Ground-state bootstrap of four planar rotors with ferromagnetic coupling

The angles φⱼ have period 2π, and nⱼ = −i ∂/∂φⱼ has no cut-off. H = n₁² + 2n₂² + 2n₃² + 2n₄² + V, with
  V = −6 cos(φ₁ − φ₂) − 6 cos(φ₂ − φ₃) − 6 cos(φ₃ − φ₄) + cos 3φ₄.
Bound the ground energy E₀ on both sides.

Bounds are rounded outwards (lower ones down, upper ones up). Gaps and growth factors come from the printed numbers.

The ground state is invariant under (φ₁, φ₂, φ₃, φ₄) → (−φ₁, −φ₂, −φ₃, −φ₄). For an angle θ, write i[H, θ] = 2κm with [θ, m] = i, and V′ = i[m, V]. The stationarity of m sin tθ is the recursion 2κt⟨m cos tθ m⟩ = ⟨V′ sin tθ⟩ − ½κt³⟨cos tθ⟩. For instance, at t = 1:
  θ = φ₁ − φ₂: κ = 3, m = (n₁ − 2n₂)/3, V′ = 6 sin(φ₁ − φ₂) − 4 sin(φ₂ − φ₃)
    ⟨m cos θ m⟩ = (6 + 4⟨cos(φ₁ − φ₃)⟩ − 3⟨cos(φ₁ − φ₂)⟩ − 6⟨cos(2φ₁ − 2φ₂)⟩ − 4⟨cos(φ₁ − 2φ₂ + φ₃)⟩)/12
  θ = φ₂ − φ₃: κ = 4, m = 0.5n₂ − 0.5n₃, V′ = −3 sin(φ₁ − φ₂) + 6 sin(φ₂ − φ₃) − 3 sin(φ₃ − φ₄)
    ⟨m cos θ m⟩ = (6 + 3⟨cos(φ₁ − φ₃)⟩ + 3⟨cos(φ₂ − φ₄)⟩ − 4⟨cos(φ₂ − φ₃)⟩ − 3⟨cos(φ₁ − 2φ₂ + φ₃)⟩ − 6⟨cos(2φ₂ − 2φ₃)⟩ − 3⟨cos(φ₂ − 2φ₃ + φ₄)⟩)/16
  θ = φ₃ − φ₄: κ = 4, m = 0.5n₃ − 0.5n₄, V′ = −3 sin(φ₂ − φ₃) + 6 sin(φ₃ − φ₄) + 1.5 sin 3φ₄
    ⟨m cos θ m⟩ = (12 + 6⟨cos(φ₂ − φ₄)⟩ − 8⟨cos(φ₃ − φ₄)⟩ − 3⟨cos(φ₃ + 2φ₄)⟩ − 6⟨cos(φ₂ − 2φ₃ + φ₄)⟩ − 12⟨cos(2φ₃ − 2φ₄)⟩ + 3⟨cos(φ₃ − 4φ₄)⟩)/32

For a real periodic F, H is the local energy ε = (H exp F)/exp F plus a positive form in the operators ∂ⱼ − ∂ⱼF. Take
  F = 0.8 cos(φ₁ − φ₂) + 0.52 cos(φ₂ − φ₃) + 0.65 cos(φ₃ − φ₄) − 0.04 cos 3φ₄
  ∂₁F = −0.8 sin(φ₁ − φ₂)
  ∂₂F = 0.8 sin(φ₁ − φ₂) − 0.52 sin(φ₂ − φ₃)
  ∂₃F = 0.52 sin(φ₂ − φ₃) − 0.65 sin(φ₃ − φ₄)
  ∂₄F = 0.65 sin(φ₃ − φ₄) + 0.12 sin 3φ₄
  ε = −2.3602 − 0.832 cos(φ₁ − φ₃) − 3.6 cos(φ₁ − φ₂) − 0.676 cos(φ₂ − φ₄) − 3.92 cos(φ₂ − φ₃) − 3.4 cos(φ₃ − φ₄) + 0.156 cos(φ₃ + 2φ₄) + 0.28 cos 3φ₄ + 0.96 cos(2φ₁ − 2φ₂) + 0.832 cos(φ₁ − 2φ₂ + φ₃) + 0.5408 cos(2φ₂ − 2φ₃) + 0.676 cos(φ₂ − 2φ₃ + φ₄) + 0.845 cos(2φ₃ − 2φ₄) − 0.156 cos(φ₃ − 4φ₄) + 0.0144 cos 6φ₄
A sum of squares proves ε ≥ −12, so E₀ ≥ −12.

At level L, an operator O combines products of up to L of V's exponentials, and of up to L − 1 with one nⱼ. Every state has ⟨O†O⟩ ≥ 0, and the ground state is stationary and has ⟨O†[H, O]⟩ ≥ 0 too. The least and greatest ⟨H⟩ that they allow bound E₀, by exactly checked semidefinite duals. The gap is from the lower bound to the best trial energy, relative to the energy gained from V, −E₀ ≈ 9.39.

L | operators | lower, from ⟨O†O⟩ alone | lower | upper | gap | seconds
1 | 13 | −10.58 | −10.24 | none | 0.091 | 0.1
2 | 77 | −9.50 | −9.430 | 20.39 | 0.0045 | 34

Trial states give E₀ ≤ −7.96 (a product state) and E₀ ≤ −9.388 (all |nⱼ| ≤ 6). With constraints left out at level 2:

restriction | lower | distance from the best trial energy grows by
no exponential multiplies an nⱼ | −9.63 | ×5.8
no product of two exponentials | −9.55 | ×3.9
no new operator uses φ₁ − φ₂ | −9.63 | ×5.8

The constraints bound other means too. The last two columns are uncertified.

mean of | certified at level 2, with ⟨H⟩ ≤ the trial energy | an optimum of ⟨O†O⟩ ≥ 0 at level 1 | product state
cos(φ₁ − φ₂) | [0.746, 0.770] | 0.77 | 0.71
cos(φ₂ − φ₃) | [0.715, 0.742] | 0.74 | 0.71
cos(φ₃ − φ₄) | [0.697, 0.732] | 0.73 | 0.67
cos 3φ₄ | [−0.106, −0.061] | −0.25 | −0.18

Second-order perturbation theory gives −15.03, which is provably too low. The harmonic approximation min V + ½Σω, with min V ≈ −19 and ω ≈ 1.51, 4.71, 7.56, 9.30, gives −7.46, which is provably too high.